Bounds from concavity in the extended Hubbard model on a chain with four-rings and five sites per cell at n = 1

Spin-½ electrons move on an infinite one-dimensional lattice with sites A, B, C, D and E in each cell. Each cell's bonds, with the far end's cell offset in brackets, are of three types:
  α: A–E
  β: B–C, C–D, B–C(1), C–D(1)
  γ: B–E, E–D(1)
Coordination numbers are 1 for A, 3 for B, D and E, and 4 for C.

  H = Σ_bonds [−t T_ij + V q_i q_j] + Σ_sites (U/2) q_i²,

with T_ij = Σ_σ (c†_iσ c_jσ + h.c.) and q_i = n_i − 1. Here t = 1, V = 1 and U = 5. There is n = 1 electron per site, and e is the ground-state energy per site. What do energy bounds at other values of V prove about w = ⟨∂H/∂V⟩ per site, in any ground state at V = 1?

Bounds on e and w are rounded outwards (lower ones down, upper ones up). Gaps come from the printed numbers.

Here w = 0.2⟨q_i q_j on α bonds⟩ + 0.8⟨q_i q_j on β bonds⟩ + 0.4⟨q_i q_j on γ bonds⟩, averaged over equivalent terms. The ground state at V = 1 is a trial state at any other V, so e(V) ≤ e(1) + (V − 1)w. A lower bound at a larger V therefore limits w from below, and one at a smaller V from above.

Lower bounds come from Anderson's argument. In a symmetry-averaged state equivalent terms have equal means, so one cell of H has the same mean as any cluster operator h with the same total coefficient for each type of term. That mean is at least the lowest level of h over all particle numbers. The equivalent sites are B ~ D. The coefficients are optimized on the sites A0 B0 C0 E0, and then on A0 B0 C0 E0 B1 C1 D1 D2, there with T_ij and S_i·S_j allowed on further pairs (S_i the spin at i), in 6 s a point. Sites are named by position, so B1 is site B of cell 1. Upper bounds are from matrix-product states of bond dimension up to 56. The gap between the two is given relative to the energy that the upper bound gains over uncorrelated sites, filled at random so as to minimize just the on-site terms. These have energy 0.

At V = 1, with sites numbered from 1 as listed, the coefficients on four sites round to
  h = −T_14 − 4 T_23 − 2 T_24 + 2.5 q_1² + 5 q_2² + 2.5 q_3² + 2.5 q_4² + q_1 q_4 + 4 q_2 q_3 + 2 q_2 q_4.
With 0, 1, 2, … electrons the lowest levels are about 19.50, 5.79, −1.98, −5.82, −7.807, −5.82, −1.98, 5.79, 19.50. The proved minimum gives e ≥ −7.8075/5 ≥ −1.562.

At V = 2, the coefficients on four sites round to
  h = −T_14 − 4 T_23 − 2 T_24 + 2.5 q_1² + 5 q_2² + 2.5 q_3² + 2.5 q_4² + 2 q_1 q_4 + 8 q_2 q_3 + 4 q_2 q_4.
The levels are about 26.50, 7.29, −3.43, −8.08, −9.889, −8.08, −3.43, 7.29, 26.50. The proved minimum gives e ≥ −9.8892/5 ≥ −1.978.

The table's other lower bounds, including all those on 8 sites, come from separate certificates that are not shown. Unless stated otherwise, what follows uses the better lower bound in each row.
V | lower bound, 4 sites | lower bound, 8 sites | upper bound | gap
0 | −1.268 | −0.601 | – | –
0.25 | −1.333 | −0.618 | – | –
0.5 | −1.403 | −0.638 | −0.590 | 8.1%
0.75 | −1.479 | −0.660 | – | –
1 | −1.562 | −0.683 | −0.628 | 8.8%
1.5 | −1.750 | −0.736 | – | –
2 | −1.978 | −0.891 | −0.857 | 4.0%
3 | −2.636 | −1.991 | – | –
4 | −3.666 | −3.292 | – | –

The chords from V = 1 are:
  to 0: w ≤ (−0.628 + 0.601) ≤ −0.027
  to 0.25: w ≤ (−0.628 + 0.618)/0.75 ≤ −0.013
  to 0.5: w ≤ (−0.628 + 0.638)/0.5 ≤ 0.020
  to 0.75: w ≤ (−0.628 + 0.660)/0.25 ≤ 0.128
  to 1.5: w ≥ (−0.736 + 0.628)/0.5 ≥ −0.216
  to 2: w ≥ (−0.891 + 0.628) ≥ −0.263
  to 3: w ≥ (−1.991 + 0.628)/2 ≥ −0.682
  to 4: w ≥ (−3.292 + 0.628)/3 ≥ −0.888
So −0.216 ≤ w ≤ −0.027, from V = 1.5 and 0. The trial state has −0.081 (uncertified). With four sites the range is −1.004 to 0.640. The short chord to 0.75 is not the best, and over so small a step the gap 0.055 amounts to 0.22 in w.

At V = 0.5 the best chords go to 1.5 and 0: w ≥ (−0.736 + 0.590) ≥ −0.146 and w ≤ (−0.590 + 0.601)/0.5 ≤ 0.022, against −0.072 in the trial state.
At V = 2 the best chords go to 3 and 1.5: w ≥ (−1.991 + 0.857) ≥ −1.134 and w ≤ (−0.857 + 0.736)/0.5 ≤ −0.242, against −0.867 in the trial state.
Thus w falls by at least 0.096 from V = 0.5 to 2. Concavity also fills in the table: e(1.25) is at least the average of −0.683 and −0.736, so at least −0.710, and at most −0.628 + 0.25 × (−0.027) ≤ −0.634.